# Completing a square for each off-diagonal term: one C–S σ bond and one lone pair of the methanethiolate ion

The methanethiolate ion (CH₃S⁻, SMILES C[S-]). Bond lengths in Å: C–S 1.80. We keep 4 electrons in 3 atom-centred combinations of RHF/def2-SVP orbitals, and freeze the other 22. They are 1 = p(S), 2 = sp(C→S), 3 = sp(S→C).

H = Σ h_pq E_pq + ½ Σ (pq|rs) (E_pq E_rs − δ_qr E_ps), where E_pq = a†_p↑ a_q↑ + a†_p↓ a_q↓. It is defined by these rounded integrals, in units of 10 millihartree, with h_pq = h_qp and (pq|rs) = (qp|rs) = (rs|pq). Any others are zero.
h11 = −123, h22 = −136, h33 = −140, h23 = −38
(11|11) = 46, (11|22) = 31, (11|33) = 44, (22|22) = 75, (22|33) = 41, (33|33) = 58
(13|13) = 4, (23|23) = 2
(11|23) = 1, (22|23) = 2, (33|23) = 3

Proved bounds are rounded outwards, the gaps between them come from the printed numbers, and a number after “at most” is rounded up. Means, estimates and other approximate numbers below are rounded one at a time, so a list of them can miss its exact total in the last digit, and one that shows as zero may just be small. The bounds and gains that are used to compare choices come from unrounded coefficients, so a proof with rounded ones can differ from them. Choices that are combined are tuned again together, so their gains do not simply add.

The aim is to bound the lowest energy E with two up and two down electrons from below, by using the Cauchy–Schwarz inequality to trade every term that moves electrons for terms that only count them.

## A trial state

H is small enough to diagonalize numerically, so we use the ground state and its energy to choose a short trial state, allowing up to nine configurations and 30 determinants in all. For an upper bound, mix these configurations, where |2↑↓⟩ means a†_1↑ a†_1↓ a†_2↑ a†_3↓ acting on the vacuum, and so on:
φ1 = |2↑↓⟩ − |2↓↑⟩
φ2 = |220⟩
φ3 = |202⟩
φ4 = |022⟩
The determinant |2↑↓⟩ has the energy −2·123 − 136 − 140 + 46 + 2·31 + 2·44 + 41 − 4 = −289. By the Slater–Condon rules, the lower triangle of ⟨φi|H + 289|φj⟩ is
φ1: 4
φ2: −68, 16
φ3: −66, 2, 35
φ4: 0, 4, 0, 30
Take ψ = 50 φ1 + 48 φ2 + 36 φ3 − 2 φ4. Then ⟨ψ|H + 289|ψ⟩ = −465512 and ⟨ψ|ψ⟩ = 8604, so E ≤ −289 − 465512/8604 ≤ −343.10.

## The terms to pay for

Write a1 = a_1↑ and b1 = a_1↓, x1 = a1†a1 and y1 = b1†b1 for their occupations, x1′ = 1 − x1, and so on. Let D be the part of H that is diagonal in these occupations. The ground state can be taken even or odd under reversing all spins. Then a term and its mirror image have the same mean, so we add their coefficients, and we average over each determinant and its mirror image. Measured from −289, D has the values
|2↑↓⟩ 0, |↑↓2⟩ 3, |↑2↓⟩ 15, |220⟩ 16, |022⟩ 30, |202⟩ 35

The amplitude of a single hop can depend on the other occupations. Wherever the hop can act, we can rewrite it by using x + x′ = 1 and the fixed numbers of electrons: the x′ add up to 1 and the y′ add up to 1. We choose the form whose pieces will be cheapest, which usually means factors that are rarely 1 in ψ:
a3†a2: −76 + 2 x1 + 2 y1 + 4 y2 + 6 y3 becomes −66 y2′ − 64 y2 − 4 y3′

The rest of H is then Σ t (X + X†), with these terms.

| term | X | t | 2t ⟨X⟩ in ψ |
| --- | --- | --- | --- |
| 1 | a1†b3†b1a3 | 4 | 0.00 |
| 2 | a2†b3†b2a3 | 2 | 1.16 |
| 3 | a3†b3†b1a1 | 4 | −0.09 |
| 4 | a3†b3†b2a2 | 2 | 0.80 |
| 5 | y2a3†a2 | −64 | −35.70 |
| 6 | y2′a3†a2 | −66 | −27.62 |
| 7 | y3′a3†a2 | −4 | −2.23 |

## Choosing how to factor each term

If X = ±A†B, and α and β are positive with αβ ≥ t², then
α A†A + β B†B + t (X + X†) = (αA ± tB)†(αA ± tB)/α + (β − t²/α) B†B ≥ 0.
So the term can be traded for −α A†A − β B†B, which is diagonal. In a state where these two have the means p and q, the best ratio is α/β = q/p, and the trade costs 2|t| √(pq). We want the factoring with the smallest pq, among those with at most two fermion operators in each factor. To estimate p and q, use ψ, adding 0.001 to the probability of every determinant, without normalizing again, so that none is free.

Term 2, a2†b3†b2a3:
(b3a2)†(b2a3): ⟨x2y3⟩ ≈ 0.295 and ⟨x3y2⟩ ≈ 0.295, which costs about 1.18
−(b2†a2)†(b3†a3): ⟨x2y2′⟩ ≈ 0.293 and ⟨x3y3′⟩ ≈ 0.293, which costs about 1.17
(a3†a2)†(b3†b2): ⟨x2x3′⟩ ≈ 0.5613 and ⟨y2y3′⟩ ≈ 0.5613, which costs about 2.25
(b2†b3)†(a2†a3): ⟨y2′y3⟩ ≈ 0.444 and ⟨x2′x3⟩ ≈ 0.444, which costs about 1.78
−(a3†b3)†(a2†b2): ⟨x3′y3⟩ ≈ 0.293 and ⟨x2′y2⟩ ≈ 0.293, which costs about 1.17
(a3†b2†)†(a2†b3†): ⟨x3′y2′⟩ ≈ 0.292 and ⟨x2′y3′⟩ ≈ 0.292, which costs about 1.17
Take (a3†b2†)†(a2†b3†).

Term 3, a3†b3†b1a1:
(b3a3)†(b1a1): ⟨x3y3⟩ ≈ 0.155 and ⟨x1y1⟩ ≈ 1.004, which costs about 3.16
−(b1†a3)†(b3†a1): ⟨x3y1′⟩ ≈ 0.0025 and ⟨x1y3′⟩ ≈ 0.5603, which costs about 0.30
(a1†a3)†(b3†b1): ⟨x1′x3⟩ ≈ 0.0035 and ⟨y1y3′⟩ ≈ 0.5613, which costs about 0.35
(b1†b3)†(a3†a1): ⟨y1′y3⟩ ≈ 0.0035 and ⟨x1x3′⟩ ≈ 0.5613, which costs about 0.35
−(a1†b3)†(a3†b1): ⟨x1′y3⟩ ≈ 0.0025 and ⟨x3′y1⟩ ≈ 0.5603, which costs about 0.30
(a1†b1†)†(a3†b3†): ⟨x1′y1′⟩ ≈ 0.0015 and ⟨x3′y3′⟩ ≈ 0.2688, which costs about 0.16
Take (a1†b1†)†(a3†b3†).

Term 5, y2a3†a2:
(b2a3)†(b2a2): ⟨x3y2⟩ ≈ 0.29503 and ⟨x2y2⟩ ≈ 0.27225, which costs about 36.28
−(a2†b2)†(a3†b2): ⟨x2′y2⟩ ≈ 0.2926 and ⟨x3′y2⟩ ≈ 0.2698, which costs about 35.96
(y2)†(a3†a2): ⟨y2⟩ ≈ 0.5648 and ⟨x2x3′⟩ ≈ 0.5613, which costs about 72.07
(a2†a3)†(y2): ⟨x2′x3⟩ ≈ 0.444 and ⟨y2⟩ ≈ 0.565, which costs about 64.11
Take −(a2†b2)†(a3†b2).

Term 6, y2′a3†a2:
(b2†a3)†(b2†a2): ⟨x3y2′⟩ ≈ 0.1526 and ⟨x2y2′⟩ ≈ 0.2926, which costs about 27.89
−(a2†b2†)†(a3†b2†): ⟨x2′y2′⟩ ≈ 0.1516 and ⟨x3′y2′⟩ ≈ 0.2916, which costs about 27.75
(y2′)†(a3†a2): ⟨y2′⟩ ≈ 0.4442 and ⟨x2x3′⟩ ≈ 0.5613, which costs about 65.91
(a2†a3)†(y2′): ⟨x2′x3⟩ ≈ 0.4442 and ⟨y2′⟩ ≈ 0.4442, which costs about 58.63
Take −(a2†b2†)†(a3†b2†).

## Balancing the squares

Factor the other terms by the same rule. The bound will be the lowest value of what is left of D, so no determinant may be lowered too far. Each proof is tuned with a small margin for rounding and a slight preference for small α and β, which can lower its bound a little. With the ratios that suit ψ, |202⟩ would be left at about −59.2. Shifting the ratios numerically, to make the lowest value as high as possible, gives these.

| term | t | X | α A†A | β B†B | slack in ψ |
| --- | --- | --- | --- | --- | --- |
| 1 | 4 | (a3†b1†)†(a1†b3†) | 4 x3′y1′ | 4 x1′y3′ | 0.00 |
| 2 | 2 | (a3†b2†)†(a2†b3†) | 2 x3′y2′ | 2 x2′y3′ | 2.32 |
| 3 | 4 | (a1†b1†)†(a3†b3†) | 87 x1′y1′ | 0.19 x3′y3′ | 0.00 |
| 4 | 2 | (a2†b2†)†(a3†b3†) | 2.57 x2′y2′ | 1.56 x3′y3′ | 1.61 |
| 5 | −64 | −(a2†b2)†(a3†b2) | 60.24 x2′y2 | 68 x3′y2 | 0.01 |
| 6 | −66 | −(a2†b2†)†(a3†b2†) | 90.3 x2′y2′ | 48.24 x3′y2′ | 0.00 |
| 7 | −4 | −(a2†b3†)†(a3†b3†) | 3.77 x2′y3′ | 4.25 x3′y3′ | 0.00 |

What is left of D is
|2↑↓⟩ −58.125, |↑↓2⟩ −27.12, |↑2↓⟩ −23, |220⟩ −58, |022⟩ −57, |202⟩ −57.87
Its lowest value gives E ≥ −289 − 58.125 = −347.125. That is at most 4.03 below the upper bound. The slacks in the table account for 3.94, and determinants that are left above the lowest for 0.07. Rounding accounts for the remaining 0.02.

## Looking for better squares

No ratios can do much better with these squares, because they can't rule out a mixture of determinants with about these probabilities, each including its mirror image, in which the terms lower the energy by as much as the squares allow:
|2↑↓⟩ 0.585, |220⟩ 0.259, |022⟩ 0.00054, |202⟩ 0.156
These are rounded, and any under 0.000001 are left out, so they may not add up to exactly 1.

A new square can help only if it rules that mixture out.
- Another factoring can help only if its pq is smaller for the mixture.
- Putting 1 = a†a + aa† between A† and B, for any spin orbital, gives factors with one more fermion operator, which lower fewer determinants.
- A square of two products lets its term lower the energy, whatever its sign in ψ. If the term doesn't really lower the energy, add a third product that cancels the other two on ψ. Its cross terms change other terms' coefficients.

For each term, we scan all the other factorings, and all the ways to insert 1 just once in its present factoring, to find which cost least for the mixture. We also scan the terms' factors for a third product that cancels well. The candidates are the most promising few of each kind, judged by their costs and by the terms' signs in ψ.

With the best unrounded ratios, the squares so far give about −347.05. Here are the candidates that the scan picks, with costs from the unrounded probabilities, and each with the rise from that when all the ratios are balanced again (computed, not proved).
1. Factor some of term 2 as −(b2†a2)†(b3†a3). Its cost for the mixture goes from 1.17 to 1.17. Rise: 0.00.
2. Square a3†b2† + a2†b3† + 2.8 a2†b2† for term 2. That term's full cost for the mixture is 1.17, and it contributes 1.16 in ψ. Rise: 2.31.
3. Factor some of term 4 as −(b2†a3)†(b3†a2). Its cost for the mixture goes from 0.80 to 0.80. Rise: 0.00.
4. Insert y1 + y1′ in term 5, for −(a2†b2b1)†(a3†b2b1) − (a2†b1†b2)†(a3†b1†b2). Its cost for the mixture goes from 35.21 to 35.21. Rise: 0.00.
5. Square a2†b2 + a3†b2 − 0.06 a2†b3 for term 5. That term's full cost for the mixture is 35.21, and it contributes −35.70 in ψ. Rise: 1.55.
6. Square a2†b2† + a3†b2† − 0.28 a2†b3† for term 6. That term's full cost for the mixture is 28.17, and it contributes −27.62 in ψ. Rise: 0.00.
We add them in turn, largest rise first, and keep up to four that each gain more than 0.03 plus 6% of the gap to the upper bound, both alone and on top of those already kept. If together they close less than 15% of that gap, we keep none.
Take candidates 2 and 5, for a bound of about −343.11.

We scan again, and try six candidates, but none raises the bound by as much as 0.01 (computed, not proved).

## The improved proof

With |A|² = A†A, subtract
8.6|a3†b2† + a2†b3† + 2.8 a2†b2†|², which takes 8.6 x3′y2′ + 8.6 x2′y3′ + 67.424 x2′y2′ from D
58.9|a2†b2 + a3†b2 − 0.06 a2†b3|², which takes 58.9 x2′y2 + 58.9 x3′y2 + 0.21204 x2′y3 from D
That leaves t = −6.6 for term 2, t = −1.534 for term 4, t = −5.1 for term 5 and t = −14.306 for term 6.

| term | t | X | α A†A | β B†B | slack in ψ |
| --- | --- | --- | --- | --- | --- |
| 1 | 4 | (a3†b1†)†(a1†b3†) | 4 x3′y1′ | 4 x1′y3′ | 0.00 |
| 2 | −6.6 | (a3†b2†)†(a2†b3†) | 6.6 x3′y2′ | 6.6 x2′y3′ | 0.00 |
| 3 | 4 | (a1†b1†)†(a3†b3†) | 84 x1′y1′ | 0.2 x3′y3′ | 0.00 |
| 4 | −1.534 | (a2†b2†)†(a3†b3†) | 1.93 x2′y2′ | 1.22 x3′y3′ | 0.00 |
| 5 | −5.1 | −(a2†b2)†(a3†b2) | 4.75 x2′y2 | 5.48 x3′y2 | 0.00 |
| 6 | −14.306 | −(a2†b2†)†(a3†b2†) | 19.4 x2′y2′ | 10.55 x3′y2′ | 0.00 |
| 7 | −4 | −(a2†b3†)†(a3†b3†) | 3.73 x2′y3′ | 4.3 x3′y3′ | 0.00 |

What is left of D is
|2↑↓⟩ −54.165, |↑↓2⟩ −28.93102, |↑2↓⟩ −21.19, |220⟩ −54.1, |022⟩ −54, |202⟩ −53.96604
Its lowest value gives E ≥ −289 − 54.165 = −343.165. That is at most 0.07 below the upper bound. The slacks in the table account for 0.00, the squares of three products for 0.00, and determinants that are left above the lowest for 0.05. Rounding accounts for the remaining 0.02.

## Result

So, rounding outwards, −343.17 ≤ E ≤ −343.10 is proved for this Hamiltonian. The window is 0.07 wide (about 0.70 millihartree), against the 54.1 by which the upper bound lies below the lowest determinant. Diagonalizing in floating point gives E ≈ −343.11, which isn't part of the proof.

# The same method for one C–S σ bond and one lone pair of the methanethiolate ion with its C–S bond stretched to 2.05 Å

The methanethiolate ion (CH₃S⁻, SMILES C[S-]), with its C–S bond stretched from 1.80 to 2.05 Å. We keep 4 electrons in 3 atom-centred combinations of RHF/def2-SVP orbitals, and freeze the other 22. They are 1 = p(S), 2 = sp(C→S), 3 = sp(S→C).

H = Σ h_pq E_pq + ½ Σ (pq|rs) (E_pq E_rs − δ_qr E_ps), where E_pq = a†_p↑ a_q↑ + a†_p↓ a_q↓. It is defined by these rounded integrals, in units of 10 millihartree, with h_pq = h_qp and (pq|rs) = (qp|rs) = (rs|pq). Any others are zero.
h11 = −119, h22 = −121, h33 = −131, h23 = −25
(11|11) = 46, (11|22) = 28, (11|33) = 43, (22|22) = 70, (22|33) = 36, (33|33) = 54
(13|13) = 3, (23|23) = 1
(22|23) = 1, (33|23) = 1

The aim is to bound the lowest energy E with two up and two down electrons from below, by using the Cauchy–Schwarz inequality to trade every term that moves electrons for terms that only count them.

## A trial state

H is small enough to diagonalize numerically, so we use the ground state and its energy to choose a short trial state, allowing up to nine configurations and 30 determinants in all. For an upper bound, mix these configurations, where |2↑↓⟩ means a†_1↑ a†_1↓ a†_2↑ a†_3↓ acting on the vacuum, and so on:
φ1 = |2↑↓⟩ − |2↓↑⟩
φ2 = |220⟩
φ3 = |202⟩
The determinant |2↑↓⟩ has the energy −2·119 − 121 − 131 + 46 + 2·28 + 2·43 + 36 − 3 = −269. By the Slater–Condon rules, the lower triangle of ⟨φi|H + 269|φj⟩ is
φ1: 2
φ2: −48, 17
φ3: −48, 1, 35
Take ψ = 20 φ1 + 18 φ2 + 13 φ3. Then ⟨ψ|H + 269|ψ⟩ = −46829 and ⟨ψ|ψ⟩ = 1293, so E ≤ −269 − 46829/1293 ≤ −305.21.

## The terms to pay for

The ground state can be taken even or odd under reversing all spins. Then a term and its mirror image have the same mean, so we add their coefficients, and we average over each determinant and its mirror image. Measured from −269, D has the values
|2↑↓⟩ 0, |↑↓2⟩ 3, |220⟩ 17, |↑2↓⟩ 17, |022⟩ 31, |202⟩ 35

The amplitude of a single hop can depend on the other occupations. Wherever the hop can act, we can rewrite it by using x + x′ = 1 and the fixed numbers of electrons: the x′ add up to 1 and the y′ add up to 1. We choose the form whose pieces will be cheapest, which usually means factors that are rarely 1 in ψ:
a3†a2: −50 + 2 y2 + 2 y3 becomes −48 y2′ − 46 y2 − 2 y3′

The rest of H is then Σ t (X + X†), with these terms.

| term | X | t | 2t ⟨X⟩ in ψ |
| --- | --- | --- | --- |
| 1 | a1†b3†b1a3 | 3 | 0.00 |
| 2 | a2†b3†b2a3 | 1 | 0.62 |
| 3 | a3†b3†b1a1 | 3 | 0.00 |
| 4 | a3†b3†b2a2 | 1 | 0.36 |
| 5 | y2a3†a2 | −46 | −25.61 |
| 6 | y2′a3†a2 | −48 | −19.30 |
| 7 | y3′a3†a2 | −2 | −1.11 |

## Choosing how to factor each term

Term 2, a2†b3†b2a3:
(b3a2)†(b2a3): ⟨x2y3⟩ ≈ 0.313 and ⟨x3y2⟩ ≈ 0.313, which costs about 0.63
−(b2†a2)†(b3†a3): ⟨x2y2′⟩ ≈ 0.311 and ⟨x3y3′⟩ ≈ 0.311, which costs about 0.62
(a3†a2)†(b3†b2): ⟨x2x3′⟩ ≈ 0.563 and ⟨y2y3′⟩ ≈ 0.563, which costs about 1.13
(b2†b3)†(a2†a3): ⟨y2′y3⟩ ≈ 0.443 and ⟨x2′x3⟩ ≈ 0.443, which costs about 0.89
−(a3†b3)†(a2†b2): ⟨x3′y3⟩ ≈ 0.311 and ⟨x2′y2⟩ ≈ 0.311, which costs about 0.62
(a3†b2†)†(a2†b3†): ⟨x3′y2′⟩ ≈ 0.310 and ⟨x2′y3′⟩ ≈ 0.310, which costs about 0.62
Take (a3†b2†)†(a2†b3†).

Term 3, a3†b3†b1a1:
(b3a3)†(b1a1): ⟨x3y3⟩ ≈ 0.135 and ⟨x1y1⟩ ≈ 1.004, which costs about 2.21
−(b1†a3)†(b3†a1): ⟨x3y1′⟩ ≈ 0.002 and ⟨x1y3′⟩ ≈ 0.562, which costs about 0.20
(a1†a3)†(b3†b1): ⟨x1′x3⟩ ≈ 0.003 and ⟨y1y3′⟩ ≈ 0.563, which costs about 0.25
(b1†b3)†(a3†a1): ⟨y1′y3⟩ ≈ 0.003 and ⟨x1x3′⟩ ≈ 0.563, which costs about 0.25
−(a1†b3)†(a3†b1): ⟨x1′y3⟩ ≈ 0.002 and ⟨x3′y1⟩ ≈ 0.562, which costs about 0.20
(a1†b1†)†(a3†b3†): ⟨x1′y1′⟩ ≈ 0.001 and ⟨x3′y3′⟩ ≈ 0.252, which costs about 0.10
Take (a1†b1†)†(a3†b3†).

Term 5, y2a3†a2:
(b2a3)†(b2a2): ⟨x3y2⟩ ≈ 0.31336 and ⟨x2y2⟩ ≈ 0.25458, which costs about 25.98
−(a2†b2)†(a3†b2): ⟨x2′y2⟩ ≈ 0.3114 and ⟨x3′y2⟩ ≈ 0.2526, which costs about 25.80
(y2)†(a3†a2): ⟨y2⟩ ≈ 0.566 and ⟨x2x3′⟩ ≈ 0.563, which costs about 51.93
(a2†a3)†(y2): ⟨x2′x3⟩ ≈ 0.443 and ⟨y2⟩ ≈ 0.566, which costs about 46.07
Take −(a2†b2)†(a3†b2).

Term 6, y2′a3†a2:
(b2†a3)†(b2†a2): ⟨x3y2′⟩ ≈ 0.1327 and ⟨x2y2′⟩ ≈ 0.3114, which costs about 19.51
−(a2†b2†)†(a3†b2†): ⟨x2′y2′⟩ ≈ 0.1317 and ⟨x3′y2′⟩ ≈ 0.3104, which costs about 19.41
(y2′)†(a3†a2): ⟨y2′⟩ ≈ 0.443 and ⟨x2x3′⟩ ≈ 0.563, which costs about 47.94
(a2†a3)†(y2′): ⟨x2′x3⟩ ≈ 0.443 and ⟨y2′⟩ ≈ 0.443, which costs about 42.53
Take −(a2†b2†)†(a3†b2†).

## Balancing the squares

Factor the other terms by the same rule. With the ratios that suit ψ, |202⟩ would be left at about −40.1. Shifting the ratios numerically, to make the lowest value as high as possible, gives these.

| term | t | X | α A†A | β B†B | slack in ψ |
| --- | --- | --- | --- | --- | --- |
| 1 | 3 | (a3†b1†)†(a1†b3†) | 3 x3′y1′ | 3 x1′y3′ | 0.00 |
| 2 | 1 | (a3†b2†)†(a2†b3†) | x3′y2′ | x2′y3′ | 1.24 |
| 3 | 3 | (a1†b1†)†(a3†b3†) | 69 x1′y1′ | 0.14 x3′y3′ | 0.04 |
| 4 | 1 | (a2†b2†)†(a3†b3†) | 1.3 x2′y2′ | 0.77 x3′y3′ | 0.72 |
| 5 | −46 | −(a2†b2)†(a3†b2) | 40.7 x2′y2 | 52 x3′y2 | 0.01 |
| 6 | −48 | −(a2†b2†)†(a3†b2†) | 71.8 x2′y2′ | 32.09 x3′y2′ | 0.01 |
| 7 | −2 | −(a2†b3†)†(a3†b3†) | 1.77 x2′y3′ | 2.26 x3′y3′ | 0.00 |

What is left of D is
|2↑↓⟩ −38.28, |↑↓2⟩ −17.35, |220⟩ −38.17, |↑2↓⟩ −12, |022⟩ −38, |202⟩ −38.1
Its lowest value gives E ≥ −269 − 38.28 = −307.28. That is at most 2.07 below the upper bound. The slacks in the table account for 2.02, and determinants that are left above the lowest for 0.05.

## Looking for better squares

No ratios can do much better with these squares, because they can't rule out a mixture of determinants with about these probabilities, each including its mirror image, in which the terms lower the energy by as much as the squares allow:
|2↑↓⟩ 0.620, |220⟩ 0.242, |022⟩ 0.00045, |202⟩ 0.138
These are rounded, and any under 0.000001 are left out, so they may not add up to exactly 1.

With the best unrounded ratios, the squares so far give about −307.22. Here are the candidates that the scan picks, with costs from the unrounded probabilities, and each with the rise from that when all the ratios are balanced again (computed, not proved).
1. Factor some of term 2 as −(b2†a2)†(b3†a3). Its cost for the mixture goes from 0.62 to 0.62. Rise: 0.00.
2. Square a3†b2† + a2†b3† + 2.2 a3†b3† for term 2. That term's full cost for the mixture is 0.62, and it contributes 0.62 in ψ. Rise: 0.56.
3. Factor some of term 4 as −(b2†a3)†(b3†a2). Its cost for the mixture goes from 0.37 to 0.37. Rise: 0.00.
4. Insert y1 + y1′ in term 5, for −(a2†b2b1)†(a3†b2b1) − (a2†b1†b2)†(a3†b1†b2). Its cost for the mixture goes from 25.18 to 25.18. Rise: 0.00.
5. Square a2†b2 + a3†b2 − 0.15 a2†b3 for term 5. That term's full cost for the mixture is 25.18, and it contributes −25.61 in ψ. Rise: 0.72.
6. Square a2†b2† + a3†b2† − 0.35 a2†b3† for term 6. That term's full cost for the mixture is 19.86, and it contributes −19.30 in ψ. Rise: 0.00.
Take candidates 2 and 5, for a bound of about −305.93.

We scan again, and try six candidates, but none raises the bound by as much as 0.01 (computed, not proved).

## The improved proof

With |A|² = A†A, subtract
6.7|a2†b2 + a3†b2 − 0.15 a2†b3|², which takes 6.7 x2′y2 + 6.7 x3′y2 + 0.15075 x2′y3 from D
0.5|a3†b2† + a2†b3† + 2.2 a3†b3†|², which takes 0.5 x3′y2′ + 0.5 x2′y3′ + 2.42 x3′y3′ from D
That leaves t = 0.5 for term 2, t = −0.005 for term 4, t = −39.3 for term 5, t = −46.995 for term 6 and t = 0.2 for term 7.

| term | t | X | α A†A | β B†B | slack in ψ |
| --- | --- | --- | --- | --- | --- |
| 1 | 3 | (a3†b1†)†(a1†b3†) | 3 x3′y1′ | 3 x1′y3′ | 0.00 |
| 2 | 0.5 | (a3†b2†)†(a2†b3†) | 0.5 x3′y2′ | 0.5 x2′y3′ | 0.62 |
| 3 | 3 | (a1†b1†)†(a3†b3†) | 68 x1′y1′ | 0.14 x3′y3′ | 0.04 |
| 4 | −0.005 | (a2†b2†)†(a3†b3†) | 0.005 x2′y2′ | 0.01 x3′y3′ | 0.00 |
| 5 | −39.3 | −(a2†b2)†(a3†b2) | 34.71 x2′y2 | 44.5 x3′y2 | 0.00 |
| 6 | −46.995 | −(a2†b2†)†(a3†b2†) | 71.8 x2′y2′ | 30.76 x3′y2′ | 0.00 |
| 7 | 0.2 | −(a2†b3†)†(a3†b3†) | 0.19 x2′y3′ | 0.22 x3′y3′ | 0.23 |

What is left of D is
|2↑↓⟩ −37.18, |↑↓2⟩ −17.780375, |220⟩ −36.99, |↑2↓⟩ −11.6, |022⟩ −37, |202⟩ −36.95575
Its lowest value gives E ≥ −269 − 37.18 = −306.18. That is at most 0.97 below the upper bound. The slacks in the table account for 0.89, the squares of three products for 0.00, and determinants that are left above the lowest for 0.08.

## Result

So −306.18 ≤ E ≤ −305.21 is proved for this Hamiltonian. The window is 0.97 wide (about 9.7 millihartree), against the 36.21 by which the upper bound lies below the lowest determinant. Diagonalizing in floating point gives E ≈ −305.25, which isn't part of the proof.

# The same method for one C–S σ bond and one lone pair of the methanethiolate ion with its C–S bond stretched to 2.90 Å

The methanethiolate ion (CH₃S⁻, SMILES C[S-]), with its C–S bond stretched from 1.80 to 2.90 Å. We keep 4 electrons in 3 atom-centred combinations of RHF/def2-SVP orbitals, and freeze the other 22. They are 1 = pz(S), 2 = sp(C→S), 3 = p(S→C).

H = Σ h_pq E_pq + ½ Σ (pq|rs) (E_pq E_rs − δ_qr E_ps), where E_pq = a†_p↑ a_q↑ + a†_p↓ a_q↓. It is defined by these rounded integrals, in units of 10 millihartree, with h_pq = h_qp and (pq|rs) = (qp|rs) = (rs|pq). Any others are zero.
h11 = −109, h22 = −97, h33 = −113, h23 = −7
(11|11) = 46, (11|22) = 20, (11|33) = 41, (22|22) = 61, (22|33) = 25, (33|33) = 47
(13|13) = 3, (23|23) = 1
(11|23) = −1

The aim is to bound the lowest energy E with two up and two down electrons from below, by using the Cauchy–Schwarz inequality to trade every term that moves electrons for terms that only count them.

## A trial state

H is small enough to diagonalize numerically, so we use the ground state and its energy to choose a short trial state, allowing up to nine configurations and 30 determinants in all. For an upper bound, mix these configurations, where |2↑↓⟩ means a†_1↑ a†_1↓ a†_2↑ a†_3↓ acting on the vacuum, and so on:
φ1 = |2↑↓⟩ − |2↓↑⟩
φ2 = |220⟩
φ3 = |202⟩
φ4 = |022⟩
The determinant |2↑↓⟩ has the energy −2·109 − 97 − 113 + 46 + 2·20 + 2·41 + 25 − 3 = −238. By the Slater–Condon rules, the lower triangle of ⟨φi|H + 238|φj⟩ is
φ1: 2
φ2: −18, 13
φ3: −18, 1, 45
φ4: 0, 3, 0, 24
Take ψ = 50 φ1 + 40 φ2 + 16 φ3 − 4 φ4. Then ⟨ψ|H + 238|ψ⟩ = −62776 and ⟨ψ|ψ⟩ = 6872, so E ≤ −238 − 62776/6872 ≤ −247.13.

## The terms to pay for

The ground state can be taken even or odd under reversing all spins. Then a term and its mirror image have the same mean, so we add their coefficients, and we average over each determinant and its mirror image. Measured from −238, D has the values
|2↑↓⟩ 0, |↑↓2⟩ 1, |220⟩ 13, |↑2↓⟩ 13, |022⟩ 24, |202⟩ 45

The amplitude of a single hop can depend on the other occupations. Wherever the hop can act, we can rewrite it by using x + x′ = 1 and the fixed numbers of electrons: the x′ add up to 1 and the y′ add up to 1. We choose the form whose pieces will be cheapest, which usually means factors that are rarely 1 in ψ:
a3†a2: −14 − 2 x1 − 2 y1 becomes −16 y1′ − 18 y2′ − 18 y3′

The rest of H is then Σ t (X + X†), with these terms.

| term | X | t | 2t ⟨X⟩ in ψ |
| --- | --- | --- | --- |
| 1 | a1†b3†b1a3 | 3 | 0.00 |
| 2 | a2†b3†b2a3 | 1 | 0.73 |
| 3 | a3†b3†b1a1 | 3 | −0.14 |
| 4 | a3†b3†b2a2 | 1 | 0.19 |
| 5 | y1′a3†a2 | −16 | 0.00 |
| 6 | y2′a3†a2 | −18 | −4.19 |
| 7 | y3′a3†a2 | −18 | −10.48 |

## Choosing how to factor each term

Term 2, a2†b3†b2a3:
(b3a2)†(b2a3): ⟨x2y3⟩ ≈ 0.370 and ⟨x3y2⟩ ≈ 0.370, which costs about 0.74
−(b2†a2)†(b3†a3): ⟨x2y2′⟩ ≈ 0.366 and ⟨x3y3′⟩ ≈ 0.366, which costs about 0.73
(a3†a2)†(b3†b2): ⟨x2x3′⟩ ≈ 0.600 and ⟨y2y3′⟩ ≈ 0.600, which costs about 1.20
(b2†b3)†(a2†a3): ⟨y2′y3⟩ ≈ 0.404 and ⟨x2′x3⟩ ≈ 0.404, which costs about 0.81
−(a3†b3)†(a2†b2): ⟨x3′y3⟩ ≈ 0.366 and ⟨x2′y2⟩ ≈ 0.366, which costs about 0.73
(a3†b2†)†(a2†b3†): ⟨x3′y2′⟩ ≈ 0.365 and ⟨x2′y3′⟩ ≈ 0.365, which costs about 0.73
Take (a3†b2†)†(a2†b3†).

Term 3, a3†b3†b1a1:
(b3a3)†(b1a1): ⟨x3y3⟩ ≈ 0.0436 and ⟨x1y1⟩ ≈ 1.0017, which costs about 1.25
−(b1†a3)†(b3†a1): ⟨x3y1′⟩ ≈ 0.00433 and ⟨x1y3′⟩ ≈ 0.59862, which costs about 0.31
(a1†a3)†(b3†b1): ⟨x1′x3⟩ ≈ 0.0053 and ⟨y1y3′⟩ ≈ 0.5996, which costs about 0.34
(b1†b3)†(a3†a1): ⟨y1′y3⟩ ≈ 0.0053 and ⟨x1x3′⟩ ≈ 0.5996, which costs about 0.34
−(a1†b3)†(a3†b1): ⟨x1′y3⟩ ≈ 0.00433 and ⟨x3′y1⟩ ≈ 0.59862, which costs about 0.31
(a1†b1†)†(a3†b3†): ⟨x1′y1′⟩ ≈ 0.0033 and ⟨x3′y3′⟩ ≈ 0.2338, which costs about 0.17
Take (a1†b1†)†(a3†b3†).

Term 5, y1′a3†a2:
(b1†a3)†(b1†a2): ⟨x3y1′⟩ ≈ 0.0043 and ⟨x2y1′⟩ ≈ 0.0043, which costs about 0.14
−(a2†b1†)†(a3†b1†): ⟨x2′y1′⟩ ≈ 0.001 and ⟨x3′y1′⟩ ≈ 0.001, which costs about 0.03
(y1′)†(a3†a2): ⟨y1′⟩ ≈ 0.00533 and ⟨x2x3′⟩ ≈ 0.59962, which costs about 1.81
(a2†a3)†(y1′): ⟨x2′x3⟩ ≈ 0.4040 and ⟨y1′⟩ ≈ 0.0053, which costs about 1.48
Take −(a2†b1†)†(a3†b1†).

Term 6, y2′a3†a2:
(b2†a3)†(b2†a2): ⟨x3y2′⟩ ≈ 0.03925 and ⟨x2y2′⟩ ≈ 0.36580, which costs about 4.31
−(a2†b2†)†(a3†b2†): ⟨x2′y2′⟩ ≈ 0.03825 and ⟨x3′y2′⟩ ≈ 0.36480, which costs about 4.25
(y2′)†(a3†a2): ⟨y2′⟩ ≈ 0.404 and ⟨x2x3′⟩ ≈ 0.600, which costs about 17.72
(a2†a3)†(y2′): ⟨x2′x3⟩ ≈ 0.40405 and ⟨y2′⟩ ≈ 0.40405, which costs about 14.55
Take −(a2†b2†)†(a3†b2†).

Term 7, y3′a3†a2:
(b3†a3)†(b3†a2): ⟨x3y3′⟩ ≈ 0.3658 and ⟨x2y3′⟩ ≈ 0.2348, which costs about 10.55
−(a2†b3†)†(a3†b3†): ⟨x2′y3′⟩ ≈ 0.3648 and ⟨x3′y3′⟩ ≈ 0.2338, which costs about 10.51
(y3′)†(a3†a2): ⟨y3′⟩ ≈ 0.5996 and ⟨x2x3′⟩ ≈ 0.5996, which costs about 21.59
(a2†a3)†(y3′): ⟨x2′x3⟩ ≈ 0.404 and ⟨y3′⟩ ≈ 0.600, which costs about 17.72
Take −(a2†b3†)†(a3†b3†).

## Balancing the squares

Factor the other terms by the same rule. With the ratios that suit ψ, |202⟩ would be left at about −13.1. Shifting the ratios numerically, to make the lowest value as high as possible, gives these.

| term | t | X | α A†A | β B†B | slack in ψ |
| --- | --- | --- | --- | --- | --- |
| 1 | 3 | (a3†b1†)†(a1†b3†) | 3 x3′y1′ | 3 x1′y3′ | 0.00 |
| 2 | 1 | (a3†b2†)†(a2†b3†) | x3′y2′ | x2′y3′ | 1.46 |
| 3 | 3 | (a1†b1†)†(a3†b3†) | 34 x1′y1′ | 0.27 x3′y3′ | 0.00 |
| 4 | 1 | (a2†b2†)†(a3†b3†) | 2.3 x2′y2′ | 0.44 x3′y3′ | 0.37 |
| 5 | −16 | −(a2†b1†)†(a3†b1†) | 16 x2′y1′ | 16 x3′y1′ | 0.00 |
| 6 | −18 | −(a2†b2†)†(a3†b2†) | 53.5 x2′y2′ | 6.06 x3′y2′ | 0.01 |
| 7 | −18 | −(a2†b3†)†(a3†b3†) | 13.97 x2′y3′ | 23.2 x3′y3′ | 0.01 |

What is left of D is
|2↑↓⟩ −11.015, |↑↓2⟩ −7, |220⟩ −10.91, |↑2↓⟩ 2, |022⟩ −10, |202⟩ −10.8
Its lowest value gives E ≥ −238 − 11.015 = −249.015. That is at most 1.89 below the upper bound. The slacks in the table account for 1.85, and determinants that are left above the lowest for 0.03. Rounding accounts for the remaining 0.01.

## Looking for better squares

No ratios can do much better with these squares, because they can't rule out a mixture of determinants with about these probabilities, each including its mirror image, in which the terms lower the energy by as much as the squares allow:
|2↑↓⟩ 0.737, |220⟩ 0.220, |022⟩ 0.0016, |202⟩ 0.041
These are rounded, and any under 0.000001 are left out, so they may not add up to exactly 1.

With the best unrounded ratios, the squares so far give about −248.98. Here are the candidates that the scan picks, with costs from the unrounded probabilities, and each with the rise from that when all the ratios are balanced again (computed, not proved).
1. Factor some of term 1 as −(b1†a1)†(b3†a3). Its cost for the mixture goes from 0.00 to 0.00. Rise: 0.00.
2. Factor some of term 2 as −(b2†a2)†(b3†a3). Its cost for the mixture goes from 0.74 to 0.74. Rise: 0.00.
3. Square a3†b2† + a2†b3† + 2.5 a3†b3† for term 2. That term's full cost for the mixture is 0.74, and it contributes 0.73 in ψ. Rise: 1.45.
4. Square a2†b2† + a3†b2† − 0.68 a2†b3† for term 6. That term's full cost for the mixture is 4.45, and it contributes −4.19 in ψ. Rise: 0.00.
5. Square a2†b3† + a3†b3† + 0.63 a2†b2† for term 7. That term's full cost for the mixture is 10.25, and it contributes −10.48 in ψ. Rise: 0.37.
Take candidates 3 and 5, for a bound of about −247.14.

We scan again, and try four candidates, but none raises the bound by as much as 0.01 (computed, not proved).

## The improved proof

With |A|² = A†A, subtract
|a3†b2† + a2†b3† + 2.5 a3†b3†|², which takes x3′y2′ + x2′y3′ + 6.25 x3′y3′ from D
6.6|a2†b3† + a3†b3† + 0.63 a2†b2†|², which takes 6.6 x2′y3′ + 6.6 x3′y3′ + 2.61954 x2′y2′ from D
That leaves t = 0 for term 2, t = −3.158 for term 4, t = −13.842 for term 6 and t = −6.4 for term 7.

| term | t | X | α A†A | β B†B | slack in ψ |
| --- | --- | --- | --- | --- | --- |
| 1 | 3 | (a3†b1†)†(a1†b3†) | 3 x3′y1′ | 3 x1′y3′ | 0.00 |
| 3 | 3 | (a1†b1†)†(a3†b3†) | 33 x1′y1′ | 0.28 x3′y3′ | 0.00 |
| 4 | −3.158 | (a2†b2†)†(a3†b3†) | 8.13 x2′y2′ | 1.23 x3′y3′ | 0.00 |
| 5 | −16 | −(a2†b1†)†(a3†b1†) | 16 x2′y1′ | 16 x3′y1′ | 0.00 |
| 6 | −13.842 | −(a2†b2†)†(a3†b2†) | 43.2 x2′y2′ | 4.44 x3′y2′ | 0.00 |
| 7 | −6.4 | −(a2†b3†)†(a3†b3†) | 5.28 x2′y3′ | 7.76 x3′y3′ | 0.00 |

What is left of D is
|2↑↓⟩ −9.16, |↑↓2⟩ −7, |220⟩ −9.12, |↑2↓⟩ 2, |022⟩ −9, |202⟩ −8.94954
Its lowest value gives E ≥ −238 − 9.16 = −247.16. That is at most 0.03 below the upper bound. The slacks in the table account for 0.00, the squares of three products for 0.00, and determinants that are left above the lowest for 0.02. Rounding accounts for the remaining 0.01.

## Result

So −247.16 ≤ E ≤ −247.13 is proved for this Hamiltonian. The window is 0.03 wide (about 0.30 millihartree), against the 9.13 by which the upper bound lies below the lowest determinant. Diagonalizing in floating point gives E ≈ −247.14, which isn't part of the proof.